A spin-1 Coulomb problem with Rashba coupling, in an in-plane Zeeman field

In effective atomic units, H = ½p² + (S_xp_y − S_yp_x) − 0.1S_x − 1/r, with spin-1 matrices S. Enclose E, the lowest level with odd parity under x → −x combined with 2S_x² − 1, in the 2D continuum.

Bounds are rounded outwards (lower ones down, upper ones up), and each ε up to which W ≥ 0 is proved is rounded down. Gaps and percentages come from the printed numbers.

Without the attraction, H₀ has the lowest band ½p² − √((p_y − 0.1)² + p_x²). At its minimum the spin lies along the field, and the energy is E₀ = −1²/2 − 0.1 = −0.6. Below, a label (m, spin) stands for its normalized projection on the mirror sector, so that m = 0 with +1 has the spinor (|+1⟩ − |−1⟩)/√2.

Absorbing the coupling into a matrix gauge field costs at most (1 + 1)/2, so the diamagnetic inequality gives E ≥ −2 − 1 − 0.1 = −3.1. Giving 0.33p² to the attraction puts its lowest level in this sector, n = 1/2, at −2/0.66. Then the band of H₀ − 0.33p² starts at −1²/0.68 − 0.1 = −267/170. Together, E ≥ −4.601. From above, the trial function e^(−λr) with n, m, spin = 1/2, 0, +1 has ⟨H⟩ = 0.5λ² − 2λ, and λ = 2 gives E ≤ −2.

To prove E ≥ ε, show that H − ε has no negative eigenvalue. For a share t of the kinetic energy, write H − ε = [t(p² + λ²)/2 − 1/r] + W. The bracket is diagonal in the Sturmians, which are Coulomb functions with the common exponent λ and ⟨1/r⟩ = 1. Its entries are tλn − 1, with n = radial nodes + |m| + ½, so only the first few are negative. If W ≥ 0, then W ≥ WP(PWP)⁻¹PW for any projector P (Aronszajn), and with P on a few Sturmians that leaves a finite matrix. For one function φ, with w = ⟨s, Wφ⟩ on each Sturmian s, the determinant changes sign, so that one negative eigenvalue is lifted, if ⟨φ, Wφ⟩ + Σw²/(tλn − 1) < 0. Sturmians left out of a table have w = 0.

Take t = 0.59, λ = 2.2 and ε = −2.78. Then the band of H₀ − 0.295p² starts at −1²/0.82 − 0.1 = −541/410. That is at least ε + tλ²/2 = −1.3522, so W ≥ 0. For the single Sturmian φ with n, m, spin = 1/2, 0, +1, which S_x annihilates,
  Wφ = [0.451/r + 0.36 + (S_xp_y − S_yp_x)]φ.
The table has each operator's element between s and φ at λ = 1. By scaling, w is their sum with the weights 0.36/2.2 ≈ 0.16364 and 1, plus 0.451 for s = φ.
s (n, m, spin) | overlap | S_xp_y − S_yp_x | w | tλn − 1 | w²/(tλn − 1)
1/2, 0, +1 | 1/2 | 0 | 0.5328 | −0.351 | −0.8088
3/2, 0, +1 | −1/2 | 0 | −0.08182 | 0.947 | 0.007069
3/2, 1, 0 | 0 | 1/2 | 0.5000 | 0.947 | 0.2640
The last column and ⟨φ, Wφ⟩ = 0.5328 add up to −0.0049 < 0. That lifts the bracket's only negative entry, so E ≥ −2.78.

A mixture φ = Σ c·s does better, at t = 0.6, λ = 2 and ε = −2.57. Then the band of H₀ − 0.3p² starts at −1²/0.8 − 0.1 = −1.35. That covers ε + tλ²/2 = −1.37. With ⟨X⟩ for ⟨s, Xφ⟩ at λ = 2,
  w = ⟨s, Wφ⟩ = 0.8·n·c + 0.57⟨1⟩ + ⟨S_xp_y − S_yp_x⟩ − 0.1⟨S_x⟩.
s (n, m, spin) | c | ⟨1⟩ | ⟨S_xp_y − S_yp_x⟩ | ⟨S_x⟩ | w | tλn − 1 | w²/(tλn − 1)
1/2, 0, +1 | 20 | 4.750 | −1.500 | 0 | 9.208 | −0.4 | −212.0
3/2, 0, +1 | 1 | −4.250 | 0 | 0 | −1.223 | 0.8 | 1.870
3/2, 1, +1 | 0 | 0 | 0 | −1.591 | 0.1591 | 0.8 | 0.032
3/2, 1, 0 | −3 | −2.250 | 10.00 | 0 | 5.118 | 0.8 | 32.74
3/2, 1, −1 | 0 | 0 | 0 | −1.591 | 0.1591 | 0.8 | 0.032
5/2, 0, +1 | 0 | −0.5000 | 1.500 | 0 | 1.215 | 2 | 0.74
5/2, 1, +1 | 0 | 0 | 0 | 0.9186 | −0.09186 | 2 | 0.0042
5/2, 1, 0 | 0 | 1.299 | 0.8660 | 0 | 1.606 | 2 | 1.3
5/2, 1, −1 | 0 | 0 | 0 | 0.9186 | −0.09186 | 2 | 0.0042
5/2, 2, −1 | 0 | 0 | −3.674 | 0 | −3.674 | 2 | 6.749
Here Σ cw = 167.6 and the last column sums to −168.5. Their total is negative, so E ≥ −2.57.

Now P takes all Sturmians with n ≤ N. The upper bound is Rayleigh–Ritz's in the same shells, with its own λ, and both are checked in interval arithmetic.
N | functions | λ | t | lower | upper | gap/binding | seconds, given λ
1/2 | 1 | 2.3 | 0.56 | −2.78 | −2.00 | 0.40 | 0.009
3/2 | 5 | 2.2 | 0.55 | −2.559 | −2.454 | 0.054 | 0.009
5/2 | 12 | 2.2 | 0.548 | −2.5368 | −2.5326 | 0.0022 | 0.01
9/2 | 35 | 2.2 | 0.548 | −2.5354711 | −2.535452 | 9.9e-6 | 0.02
13/2 | 70 | 2.2 | 0.54 | −2.535465475 | −2.535465394 | 4.2e-8 | 0.01
The binding energy obeys 1.935465394 ≤ E₀ − E ≤ 1.935465475, and relative gaps use its lower end. The earlier lower bounds fall short of the best upper one by 29% (diamagnetic inequality), 107% (shared kinetic energy), 13% (one-function projection) and 1.8% (mixture).

Perturbation theory from −2 adds −0.5 (|m| = 1) at second order. Its total, −2.5000, is above the best upper bound by 1.8% of the binding energy.

At N = 5/2 and λ = 2.2, a small t leaves more Sturmians with tλn < 1, and a large t makes W ≥ 0 fail sooner:
t | 1/(tλ) | W ≥ 0 is proved up to ε = | lower
0.05 | 9.09 | −0.748 | none found
0.1 | 4.55 | −0.898 | none found
0.3 | 1.52 | −1.541 | −2.5446
0.548 | 0.829 | −2.533 | −2.5368
0.77 | 0.590 | −4.138 | −4.14

The best Ritz function's moments (uncertified), with the first trial's in brackets, are ⟨1/r⟩ ≈ 3.95 (4.00), ⟨r⟩ ≈ 0.509 (0.500), ⟨S_xp_y − S_yp_x⟩ ≈ −1.12 (0) and ⟨S_x⟩ ≈ 0.0133 (0). The weights of abs(m) = 0, 1 and 2 are 0.82383, 0.15714 and 0.01903.

Other levels, bounded the same way:
sector | level | lower | upper | level − E ≥ | ≤
even mirror parity | 1 | −2.9066 | −2.9065 | −0.3712 | −0.3710

The sector's lowest level of H + gS_x is concave in g, and its slope is the mean ⟨S_x⟩. So the chords between lower bounds at ±g and E ≤ −2.535465394 enclose that mean.
g | lower at g | lower at −g | mean ≥ | ≤
0.03 | −2.535127744 | −2.535923123 | 0.0112 | 0.0153
0.003 | −2.535426315 | −2.535505834 | 0.01302 | 0.01348
0.0003 | −2.535461505 | −2.535469456 | 0.01296 | 0.01354